Bounds on the lowest ²A₁ and ⁴E levels of HeH₄³⁺ (centred tetrahedron, R = 3 bohr)

Three electrons move in the continuum around fixed nuclei: He, H(2), H(3) and H(4) form a regular tetrahedron, at a distance R from H(1) at its centre, where R = 3. In atomic units Ĥ = h₁ + h₂ + h₃ + 1/r₁₂ + 1/r₁₃ + 1/r₂₃, with h = −∇²/2 − 1/r_H(1) − 2/r_He − 1/r_H(2) − 1/r_H(3) − 1/r_H(4). Energies omit the nuclear repulsion, 3·1/3 + 2/3 + 3·1/4.899 + 3·2/4.899 ≈ 3.504. The point group is C3v, with H(1) at (0, 0, 0.50), He at (0, 0, −2.50) and H(2) at (2.83, 0, 1.50) and the others placed by symmetry. In each of the sectors ²A₁ (totally symmetric) and ⁴E (transforming like x), the levels are E₀ ≤ E₁ ≤ …, with each multiplet counted once. Enclose E₀.

Bounds are rounded outwards (lower ones and ρ down, upper ones up). Percentage gaps come from the printed numbers.

The simplest bound unites the centres. With the hydrogen-like g_A = −∇²/2 − 6/r_A, h = (1/6)g_H(1) + (1/3)g_He + (1/6)g_H(2) + (1/6)g_H(3) + (1/6)g_H(4), so dropping the repulsion and filling each g's shells gives at least −40.5 for doublets (1s² 2s) and −27 for quartets (1s 2s 2p). The states of h below −0.815 are counted by the eigenvalues above 1 of its Birman–Schwinger kernel. Expanding that in 1925 Sturmians, with a bound on the rest, shows that eigenvalue number 25 is at most 0.986, so there are only 24: 9×a₁ + 7×e + a₂. Gaussian orbitals |i⟩ approximate those, and 2×e + 2×a₁ more allow for correlation. Bounds on their residuals prove h ≥ Σ eᵢ|i⟩⟨i| − 0.815(1 − P), where P projects on all 30. These are the main ones used below, with their radius about the centre of charge, their mean inverse distance from each kind of centre (which shows where they sit) and their e:

orbital | √⟨r²⟩ | ⟨1/r_H(1)⟩ | ⟨1/r_He⟩ | ⟨1/r_H(2)⟩ | e
1a₁ | 2.58 | 0.34 | 1.98 | 0.21 | −2.9573
2a₁ | 1.66 | 1.05 | 0.37 | 0.34 | −2.1486
1e | 3.00 | 0.41 | 0.25 | 0.45 | −1.6896
3a₁ | 3.06 | 0.47 | 0.30 | 0.44 | −1.6077
4a₁ | 2.7 | 0.57 | 0.43 | 0.31 | −1.4433
2e | 3.1 | 0.35 | 0.47 | 0.29 | −1.4237
3e | 3.3 | 0.37 | 0.30 | 0.30 | −1.2165
1a₂ | 4.3 | 0.27 | 0.21 | 0.27 | −0.9090

Without repulsion a configuration has its bare energy, the sum of its e. Bazley's projection restores part of the repulsion: by Cauchy–Schwarz, 1/r₁₂ is at least the operator that is (Q r₁₂ Q)⁻¹ on a set Q of orbital pairs and 0 elsewhere. One use of it is to split Ĥ into pairs, as half the sum of hᵢ + hⱼ + 2/rᵢⱼ. Each term is then above −4.487 (³A₁) as a triplet and −4.501 (¹A₁) as a singlet. That gives (3/4)(−4.487 − 4.501) ≥ −6.741 for doublets, which have on average 3/2 pairs of each kind, and (3/2)(−4.487) ≥ −6.731 for quartets, whose three pairs are all triplets. With the three projected repulsions kept together, a state with an electron outside P is only known to lie above the other two electrons' bound plus that electron's −0.815. That is a ceiling on the bounds, at −4.969 − 0.815 = −5.784 for doublets and −4.785 − 0.815 = −5.600 for quartets. With all pairs in Q, the sectors with the lowest bounds are:

sector | lowest configuration | bare | configurations | E₀ ≥
²A₁ | (1a₁)² 2a₁ | −2.9573 − 2.9573 − 2.1486 = −8.0632 | 1663 | −6.461
²E | (1a₁)² 1e | −2.9573 − 2.9573 − 1.6896 = −7.6042 | 2997 | −6.183
²A₂ | (1a₁)² 1a₂ | −2.9573 − 2.9573 − 0.9090 = −6.8236 | 1333 | ceiling
⁴E | 1a₁ 2a₁ 1e | −2.9573 − 2.1486 − 1.6896 = −6.7955 | 1350 | −5.936
⁴A₁ | 1a₁ 2a₁ 3a₁ | −2.9573 − 2.1486 − 1.6077 = −6.7136 | 690 | −5.829
⁴A₂ | 1a₁ (1e)² | −2.9573 − 1.6896 − 1.6896 = −6.3365 | 670 | −5.631

The next bare energies in ²A₁ are (1a₁)² 3a₁ at −7.5223, (1a₁)² 4a₁ at −7.3579 and 1a₁ (2a₁)² at −7.2545. The next bare energies in ⁴E are 1a₁ 2a₁ 2e at −6.5296, 1a₁ 2a₁ 3e at −6.3224 and 1a₁ 1e 3a₁ at −6.2546. With Q limited to pairs of the lowest orbitals (25 s in all), the ceiling and the first two levels' bounds are:

orbitals | ²A₁ ceiling | E₀ ≥ | E₁ ≥ | ⁴E ceiling | E₀ ≥ | E₁ ≥
2 | −5.835 | −6.628 | −6.532 | −5.614 | −6.489 | −6.255
4 | −5.835 | −6.628 | −6.531 | −5.614 | −6.223 | −6.025
5 | −5.834 | −6.531 | −6.463 | −5.607 | −6.216 | −6.009
8 | −5.827 | −6.518 | −6.244 | −5.605 | −6.007 | −5.950
12 | −5.814 | −6.504 | −6.128 | −5.603 | −5.945 | −5.846
19 | −5.809 | −6.496 | −6.124 | −5.601 | −5.940 | −5.620
24 | −5.808 | −6.493 | −6.122 | −5.601 | −5.938 | ceiling
27 | −5.797 | −6.477 | −6.118 | −5.600 | −5.937 | ceiling
30 | −5.784 | −6.461 | −6.116 | −5.600 | −5.936 | ceiling

For a normalized ψ of K symmetrized correlated Gaussians, λ = ⟨Ĥ⟩ is an upper bound and r = (Ĥ − λ)ψ is the residual. If λ < ρ ≤ E₁, then (Ĥ − E₀)(Ĥ − ρ) ≥ 0, which gives Temple's E₀ ≥ λ − ‖r‖²/(ρ − λ). Even with half its kinetic energy, h is certified to stay above −6.7. So with T the electrons' kinetic energy and any s > 0, Ĥ + c ≥ (T + s)/2 for c = 20.1 + s/2. Dividing the product by Ĥ + c discounts the residual's short wavelengths, and gives the weighted bound E₀ ≥ λ − μ(ρ + c)/(ρ − λ) for a certified μ ≥ 2⟨r|(T + s)⁻¹|r⟩. Both norms are rounded up far enough to cover the rounding of λ.

²A₁ has ρ = −6.116, s = 5 and c = 22.6:

K | λ | ‖r‖² | μ | Temple's bound | weighted bound | seconds
2 | −6.153 | 6.72 | 0.193 | −187.8 | −92.138 | 0.2
4 | −6.254 | 5.11 | 0.101 | −43.3 | −18.319 | 0.6
8 | −6.299 | 4.32 | 0.0616 | −30.0 | −11.848 | 1.3
16 | −6.324 | 2.89 | 0.0229 | −20.3 | −8.139 | 3.8
32 | −6.335 | 1.69 | 0.00884 | −14.06 | −7.001 | 14
64 | −6.339 | 1.01 | 0.00256 | −10.87 | −6.529 | 56
128 | −6.3403 | 0.540 | 0.000631 | −8.75 | −6.3867 | 210

In the last row ρ − λ = 0.2243, so the weighted bound subtracts 0.000631·16.484/0.2243 ≤ 0.0464.

⁴E has ρ = −5.6, s = 5 and c = 22.6:

K | λ | ‖r‖² | μ | Temple's bound | weighted bound | seconds
2 | −5.707 | 5.19 | 0.191 | −54.3 | −36.053 | 0.2
4 | −5.808 | 5.13 | 0.148 | −30.5 | −17.905 | 0.5
8 | −5.878 | 3.22 | 0.0536 | −17.5 | −9.156 | 1.3
16 | −5.906 | 1.99 | 0.0189 | −12.41 | −6.956 | 3.7
32 | −5.916 | 1.36 | 0.00740 | −10.22 | −6.315 | 14
64 | −5.920 | 0.766 | 0.00199 | −8.32 | −6.026 | 54
128 | −5.9211 | 0.441 | 0.000557 | −7.30 | −5.9506 | 210

In the last row ρ − λ = 0.3211, so the weighted bound subtracts 0.000557·17/0.3211 ≤ 0.0295.

Here are the lower bounds together. In brackets is each one's gap to the best upper bound, relative to the ionization energy (the ion's ground energy, from a separate trial function, less this level's upper bound: −4.885 + 6.340 = 1.455 for ²A₁) and the mean electron repulsion (0.812 for ⁴E).

method | ²A₁ | ⁴E
united centres | −40.5 (2348%) | −27 (2596%)
bare | −8.0632 (118%) | −6.7955 (108%)
pairs | −6.741 (28%) | −6.731 (100%)
Bazley, 30 orbitals | −6.461 (8.3%) | −5.936 (1.8%)
Temple | −8.75 (166%) | −7.30 (170%)
weighted | −6.3867 (3.2%) | −5.9506 (3.6%)
E₀ ∈ | [−6.3867, −6.3403] | [−5.936, −5.9211]

⁴E − ²A₁ is in [0.4043, 0.4656], and the first row whose bound on ⁴E proves that order is "Bazley, 30 orbitals". Adding at least 3.503 for the centres puts ²A₁ above −2.884, at least 0.463 above separated ground-state He + H + H⁺ + H⁺ + H⁺ (at most −(2 − 5/16)² − 1/2 ≤ −3.347, by a screened 1s² trial function). Adding at least 3.503 for the centres puts ⁴E above −2.433, at least 0.567 above separated ground-state He⁺ + H + H + H⁺ + H⁺ (−2 − 1/2 − 1/2 = −3). The lowest doublet is ²A₁, as the same methods give ²E ≥ −6.183 and at least −5.784 in every other sector. The lowest quartet is ⁴E, as the same methods give ⁴A₁ ≥ −5.829 and ⁴A₂ ≥ −5.631. The last trial functions have these means, which are not bounds (Σ runs over the electrons or their pairs, and equivalent centres are averaged):

state | kinetic energy | r₁₂ | Σ1/rᵢⱼ | Σ1/r_H(1) | Σ1/r_He | Σ1/r_H(2)
²A₁ | 3.345 | 3.05 | 1.495 | 1.600 | 3.597 | 0.795
⁴E | 3.079 | 4.10 | 0.812 | 1.601 | 2.527 | 1.052